At which order in the interaction does each density-matrix bound fail? The phosphonium ion (PH₄⁺) with P–H at 1.7 Å, (8e, 8o)

The model geometry is Td, with these bond lengths in Å: each P–H 1.40. From there P–H1, P–H2, P–H3 and P–H4 are set to 1.7 Å, the pieces moving rigidly. H is the Coulomb Hamiltonian of 8 electrons in the 8 active orbitals of a ¹A₁ CASSCF/cc-pVDZ solution, with 5 inner orbitals (3 a₁, 1 b₁, 1 b₂) kept full. The orbitals listed are the canonical Hartree–Fock orbitals of this H. This finite model is defined by its integrals in double precision, and its lower bounds say nothing about the continuum.

Orbitals (C2v labels; main atomic weights):
1 (a₁): σ(P–H); P 3s 70%, H 1s 25%
2 (a₁): σ(P–H); P 3p 51%, H 1s 47%
3 (b₁): σ(P–H1, P–H2); P 3p 51%, H1/H2 1s 47%
4 (b₂): σ(P–H3, P–H4); P 3p 51%, H3/H4 1s 47%
5 (a₁): σ*(P–H); H 1s 73%, P 3s 25%
6 (a₁): σ*(P–H); H 1s 52%, P 3p 45%
7 (b₁): σ*(P–H1, P–H2); H1/H2 1s 52%, P 3p 45%
8 (b₂): σ*(P–H3, P–H4); H3/H4 1s 52%, P 3p 45%

The determinant Φ with occupations |22220000⟩ lies at −342.6707 hartree. E is H's lowest singlet eigenvalue, in millihartree (mEh) from there, and −E will be called the correlation energy. Now let F be Φ's Fock operator and H(λ) = F + λ(H − F), with integrals again in double precision. E(λ) is its lowest singlet eigenvalue minus ⟨Φ|H(λ)|Φ⟩. How do the lower bounds on E(λ)/λ² depend on λ?

Energy bounds are rounded outwards (lower ones down, upper ones up). The gaps and percentages that follow come from the printed numbers.

⟨H⟩ is linear in the one- and two-electron density matrices (the moments), so its minimum under conditions that every state obeys is a lower bound, here certified in interval arithmetic. The minimizing moments are called the optimum. With annihilators a, occupations n = a†a and their total N, ⟨B†B⟩ ≥ 0 for any linear combination B of monomials aa (D), a†a† (Q) or a†a (G). For aaa (T1) or a†aa (T2), the three-electron terms cancel in ⟨B†B + BB†⟩ ≥ 0. The moments are spin-invariant, and obey the sum rules ⟨X(N − 8)⟩ = ⟨XS_z⟩ = 0 for X = 1 or a†a.

The orbital energies are −1076, −740, −740, −740, −52, 79, 79, 79 mEh. As λ → 0, E/λ² tends to the MP2 energy. In it, moving electrons i,j → a,b gives −c(x² + y² − xy)/Δ, with the repulsion integrals x = (i,a|j,b) and y = (i,b|j,a), the rise Δ in orbital energies, and c = 1, 2 or 4 orderings of the indices. The largest terms are:
4,4 → 8,8: (4,8|4,8) = 93, so −93²/1638 = −5.3
3,3 → 7,7: (3,7|3,7) = 93, so −93²/1638 = −5.3
2,3 → 6,7: (2,6|3,7) = −49 and (2,7|3,6) = −35, so −4×(49² + 35² − 49×35)/1638 = −4.7
2,4 → 6,8: (2,6|4,8) = −49 and (2,8|4,6) = −35, so −4×(49² + 35² − 49×35)/1638 = −4.7
1,2 → 5,6: (1,5|2,6) = −52 and (1,6|2,5) = −29, so −4×(52² + 29² − 52×29)/1843 = −4.4
1,3 → 5,7: (1,5|3,7) = 52 and (1,7|3,5) = 29, so −4×(52² + 29² − 52×29)/1843 = −4.4
1,4 → 5,8: (1,5|4,8) = 52 and (1,8|4,5) = 29, so −4×(52² + 29² − 52×29)/1843 = −4.4
From unrounded integrals, all terms add up to −60.36 (uncertified).

Bounds on E/λ², from above by the numerically exact full-CI state Ψ, with each gap as a share of that correlation energy. Pauli caps each spin orbital at one electron, and – was not solved.
λ | weight of Φ | upper | D+Pauli | DQ | DG | DQG | DQG+T1 | DQG+T1+T2
1/32 | 0.99996 | −61.03 | −34270 (56053%) | −245.9 (303%) | −75.14 (23%) | −72.13 (18%) | −63.22 (3.6%) | –
1/16 | 0.99985 | −61.72 | −17424 (28131%) | −246.2 (299%) | −76.01 (23%) | −72.97 (18%) | −63.91 (3.5%) | –
1/8 | 0.9994 | −63.1625 | −8985 (14125%) | −246.8 (291%) | −77.83 (23%) | −74.71 (18%) | −65.34 (3.4%) | −63.1636 (0.0017%)
1/4 | 0.9972 | −66.2731 | −4741 (7054%) | −248.4 (275%) | −81.78 (23%) | −78.48 (18%) | −68.44 (3.3%) | −66.2784 (0.0080%)
1/2 | 0.9863 | −73.6574 | −2604 (3435%) | −254.0 (245%) | −91.24 (24%) | −87.45 (19%) | −75.99 (3.2%) | −73.6877 (0.041%)
1 | 0.909 | −95.757 | −1638 (1611%) | −293.1 (206%) | −119.8 (25%) | −114.39 (19%) | −99.77 (4.2%) | −96.047 (0.30%)
2 | 0.038 | −239.614 | −1266 (428%) | −901 (276%) | −266.0 (11%) | −257.44 (7.4%) | −241.99 (0.99%) | −240.217 (0.25%)
−1/2 | 0.9934 | −51.4688 | −4665 (8964%) | −246.2 (378%) | −63.03 (22%) | −60.57 (18%) | −53.79 (4.5%) | −51.4799 (0.022%)
−1 | 0.980 | −45.0719 | −2777 (6061%) | −713 (1482%) | −54.97 (22%) | −52.91 (17%) | −47.53 (5.5%) | −45.1109 (0.087%)
seconds at λ = 1 | – | – | 0.2 | 0.2 | 0.3 | 0.4 | 0.8 | 3.7

If a gap in E goes as λᵖ, then doubling λ multiplies the gap in E/λ² by 2ᵖ⁻².
conditions | λ | p
D+Pauli | 1/32 to 1/16 | 2 + log₂(17362.28/34208.97) = 1.0
DQ | 1/32 to 1/16 | 2 + log₂(184.48/184.87) = 2.0
DG | 1/32 to 1/16 | 2 + log₂(14.29/14.11) = 2.0
DQG | 1/32 to 1/16 | 2 + log₂(11.25/11.10) = 2.0
DQG+T1 | 1/32 to 1/16 | 2 + log₂(2.19/2.19) = 2.0
DQG+T1+T2 | 1/4 to 1/2 | 2 + log₂(0.0303/0.0053) = 4.5
To judge by these couplings: D+Pauli fails already at first order; DQ, DG, DQG and DQG+T1 get the second-order (MP2) term wrong; DQG+T1+T2 has an error that falls much faster than λ².

An eigenvalue is the least value of a condition's mean square over B with coefficients of norm 1. These are uncertified, like the moments below (– if above −10⁻⁵).
λ | 1/8 | 1/4 | 1/2 | 1 | 2 | −1/2 | −1
G at the DQ optimum | −0.022 | −0.086 | −0.31 | −1.3 | −3.0 | −0.26 | −3.0
T1 at the DQG optimum | −0.00013 | −0.00056 | −0.0028 | −0.016 | −0.19 | −0.0013 | −0.0039
T2 at the DQG optimum | −0.00023 | −0.0010 | −0.0050 | −0.027 | −0.24 | −0.0024 | −0.0067

At λ = 1/4, the DQ optimum violates G, for example on orbitals 1, 2 [σ(P–H)]. Take B₁ = a†₂↓a₁↓ and B₂ = a†₁↑a₂↑.
rounded mean of | Ψ | DQ
B₁†B₁ = n₁↓(1−n₂↓) = n₁↓ − n₁↓n₂↓ | 0.0008 | 0.0000
B₂†B₂ = (1−n₁↑)n₂↑ = n₂↑ − n₁↑n₂↑ | 0.0004 | 0.0000
B₁†B₂ = a†₁↓a₂↓a†₁↑a₂↑ = a†₁↑a†₁↓a₂↓a₂↑ | 0.0002 | 0.0023
In the last column B₁ has a mean square of about zero, which by Cauchy–Schwarz leaves no room for such a cross term. For B = B₁ − B₂, ⟨B†B⟩ = 0.0000 + 0.0000 − 2×0.0023 = −0.0046, against 0.0008 in Ψ.

At λ = 1/4, the DQG optimum violates T1, for example on orbitals 1 [σ(P–H)], 7 [σ*(P–H1, P–H2)] and 8 [σ*(P–H3, P–H4)]. For B = a₈↓a₇↑a₁↑ (braces are anticommutators), {B†, B} = n₁↑n₇↑n₈↓ + (1−n₁↑)(1−n₇↑)(1−n₈↓) = 1 − n₁↑ − n₇↑ − n₈↓ + n₁↑n₇↑ + n₁↑n₈↓ + n₇↑n₈↓ has the mean 0.00027 in Ψ, but −0.00015 in that optimum.

At λ = 1/4, the DQG optimum violates T2, for example on orbitals 1 [σ(P–H)], 3 [σ(P–H1, P–H2)] and 8 [σ*(P–H3, P–H4)]. For B = a†₃↓a₈↓a₁↑, {B†, B} = n₁↑(1−n₃↓)n₈↓ + (1−n₁↑)n₃↓(1−n₈↓) = n₃↓ − n₁↑n₃↓ + n₁↑n₈↓ − n₃↓n₈↓ has the mean 0.00024 in Ψ, but −0.00015 in that optimum.

At λ = 2, the DQ optimum violates G, for example on orbitals 2 [σ(P–H)] and 6 [σ*(P–H)]. Take B₁ = a†₆↑a₂↓ and B₂ = a†₂↑a₆↓.
rounded mean of | Ψ | DQ
B₁†B₁ = n₂↓(1−n₆↑) = n₂↓ − n₂↓n₆↑ | 0.536 | −0.226
B₂†B₂ = (1−n₂↑)n₆↓ = n₆↓ − n₂↑n₆↓ | 0.338 | −0.226
B₁†B₂ = a†₂↓a₆↑a†₂↑a₆↓ = −a†₂↑a†₂↓a₆↓a₆↑ | 0.302 | 1.201
The last column's −0.226 for B₁ is already impossible, and the cross term makes it worse. For B = B₁ − B₂, ⟨B†B⟩ = −0.226 − 0.226 − 2×1.201 = −2.854, against 0.270 in Ψ.

At λ = −1, the DG optimum violates Q, for example on orbitals 3 [σ(P–H1, P–H2)], 4 [σ(P–H3, P–H4)] and 7 [σ*(P–H1, P–H2)]. Take B₁ = a†₇↑a†₇↓, B₂ = a†₄↑a†₄↓ and B₃ = a†₃↑a†₃↓.
rounded mean of | Ψ | DG
B₁†B₁ = (1−n₇↑)(1−n₇↓) = 1 − n₇↑ − n₇↓ + n₇↑n₇↓ | 0.9931 | 0.9929
B₂†B₂ = (1−n₄↑)(1−n₄↓) = 1 − n₄↑ − n₄↓ + n₄↑n₄↓ | 0.0034 | 0.0032
B₃†B₃ = (1−n₃↑)(1−n₃↓) = 1 − n₃↑ − n₃↓ + n₃↑n₃↓ | 0.0034 | 0.0032
B₁†B₂ = a₇↓a₇↑a†₄↑a†₄↓ = a†₄↑a†₄↓a₇↓a₇↑ | 0.0064 | 0.0114
B₁†B₃ = a₇↓a₇↑a†₃↑a†₃↓ = a†₃↑a†₃↓a₇↓a₇↑ | 0.0427 | 0.0477
B₂†B₃ = a₄↓a₄↑a†₃↑a†₃↓ = a†₃↑a†₃↓a₄↓a₄↑ | 0.0010 | −0.0027
For B = B₁ − 9B₂ − 12B₃, the last column gives ⟨B†B⟩ = 0.9929 + 81×0.0032 + 144×0.0032 − 18×0.0114 − 24×0.0477 − 216×0.0027 = −0.2203, against 0.8341 in Ψ.

The DQ gap is 8.2 times the DG gap with repulsion (λ = 1), and 67 times it with attraction (λ = −1).